Diffusion coefficient of an exclusion process whose hops depend on four neighbours

Each site of an infinite chain is empty (0) or holds a particle (1). Strings of adjacent sites change at these rates:
001000 ⇌ 000100: 5 both ways
001001 ⇌ 000101: 1 both ways
001010 ⇌ 000110: 2 both ways
001011 ⇌ 000111: 1 both ways
011000 ⇌ 010100: 2 both ways
011001 ⇌ 010101: 1 both ways
011010 ⇌ 010110: 2 both ways
011011 ⇌ 010111: 1 both ways
101000 ⇌ 100100: 1 both ways
101001 ⇌ 100101: 1 both ways
101010 ⇌ 100110: 1 both ways
111000 ⇌ 110100: 1 both ways
111010 ⇌ 110110: 1 both ways
111011 ⇌ 110111: 3 both ways
In equilibrium the sites are independent, and 0, 1 have probabilities 2/3, 1/3. Particles are conserved, so there is no gap: if nothing else is conserved, hydrodynamics predicts that a wave of small wave number k relaxes at the rate Dk². Bound the Green–Kubo coefficient D.

Bounds are rounded outwards (lower ones down, upper ones up). Percentages come from the printed bounds, and the one after “at least” is rounded down.

The density is 1/3, and the particle number's variance per site is χ = 2/9. By the Varadhan–Spohn formula, Dχ is the infimum of ΣPc(d + δG)². The sum is over the forward moves, of probability P, rate c and particle displacement d, and δG is the change in any weighted count G of local patterns. G = 0 gives Dχ ≤ (32/729)(5) + (16/729) + (16/729)(2) + (8/729) + (16/729)(2) + (8/729) + (8/729)(2) + (4/729) + (16/729) + (8/729) + (8/729) + (8/729) + (4/729) + (2/729)(3) = 326/729, so D ≤ 163/81.

Upper bounds. Let N count a pattern, with * for any site. Scaling one count optimally removes b²/A, where b = ΣPc·d·δG and A = ΣPc·δG². For G = N(1**11) − N(11**1), the flux Pc, in units of 1/59049, splits by (d, δG) as (1, −2): 96, (1, −1): 2992, (1, 0): 18518, (1, 1): 4544, (1, 2): 256. The distinct gains from a pattern of up to 5 sites that contains no 0, alone or less its mirror image:
G | b | A | D ≤
N(1*11) | 8/2187 | 16/243 | 2.012
N(1**11) | 104/6561 | 232/2187 | 2.002
N(1*111) | 32/6561 | 16/729 | 2.008
N(1*11) − N(11*1) | 16/2187 | 928/6561 | 2.011
N(1**11) − N(11**1) | 208/6561 | 0.1515 | 1.983
N(1*111) − N(111*1) | 64/6561 | 0.03766 | 2.001
Together, N(1**11) − N(11**1) and N(1*11) − N(11*1) have A = [[8944,−1680], [−1680,8352]]/59049 and b = (208/6561, 16/2187). The weights −A⁻¹b = (−0.228, −0.0975) remove b·A⁻¹b, and give D ≤ 1.977.

Lower bounds. Take other reversible rates a, of either sign, on the same moves, such that forward minus backward rates in a window equal h(window less its last site) − h(window less its first). Then ΣPa·δG = 0 for every G, and Cauchy–Schwarz gives Dχ ≥ (ΣPad)²/Σ(Pa²/c).
With each rule padded to 6 sites, take a = 11 for 001000→000100, 6 for 001001→000101, 8 for 001010→000110, 5 for 001011→000111, 8 for 011000→010100, 3 for 011001→010101, 7 for 011010→010110, 4 for 011011→010111, 6 for 101000→100100, 1 for 101001→100101, 3 for 101010→100110, 5 for 111000→110100, 4 for 111010→110110, 1 for 111011→110111. Then h = 11[**1**] − 5[**1*1] − 3[**11*] + 2[**111] + 5[*1**1] − 2[*1*1*] − 2[*1*11] − 3[*11**] + 2[*111*] + 5[1**1*] − 5[1*1**] − 2[11*1*] + 2[111**], where brackets test a pattern. So Dχ ≥ (38/27)²/(5.250), and D ≥ 1.697.

Optimizing over all patterns, or all such rates, within a window:
sites | independent choices of a | D ≥ | D ≤ | seconds
2 | – | – | 2.013 | 0.01
3 | – | – | 2.013 | <0.01
4 | – | – | 2.011 | <0.01
5 | – | – | 1.977 | 0.01
6 | 3 | 1.698 | 1.886 | 0.03
7 | – | – | 1.864 | 0.2
8 | 6 | 1.711 | 1.856 | 0.6
10 | 21 | 1.769 | – | 1

So 1.769 ≤ D ≤ 1.856, a width of 4.7% of the upper bound. The uncorrelated estimate G = 0 is too high by at least 8.4%. With the same rates at other densities (a on 8 sites, G on 7):
density | bound from G = 0 | D ≥ | D ≤
1/19 | 4.314 | 4.256 | 4.295
1/7 | 3.350 | 3.119 | 3.265
3/5 | 1.324 | 1.000 | 1.147
9/11 | 1.734 | 1.472 | 1.597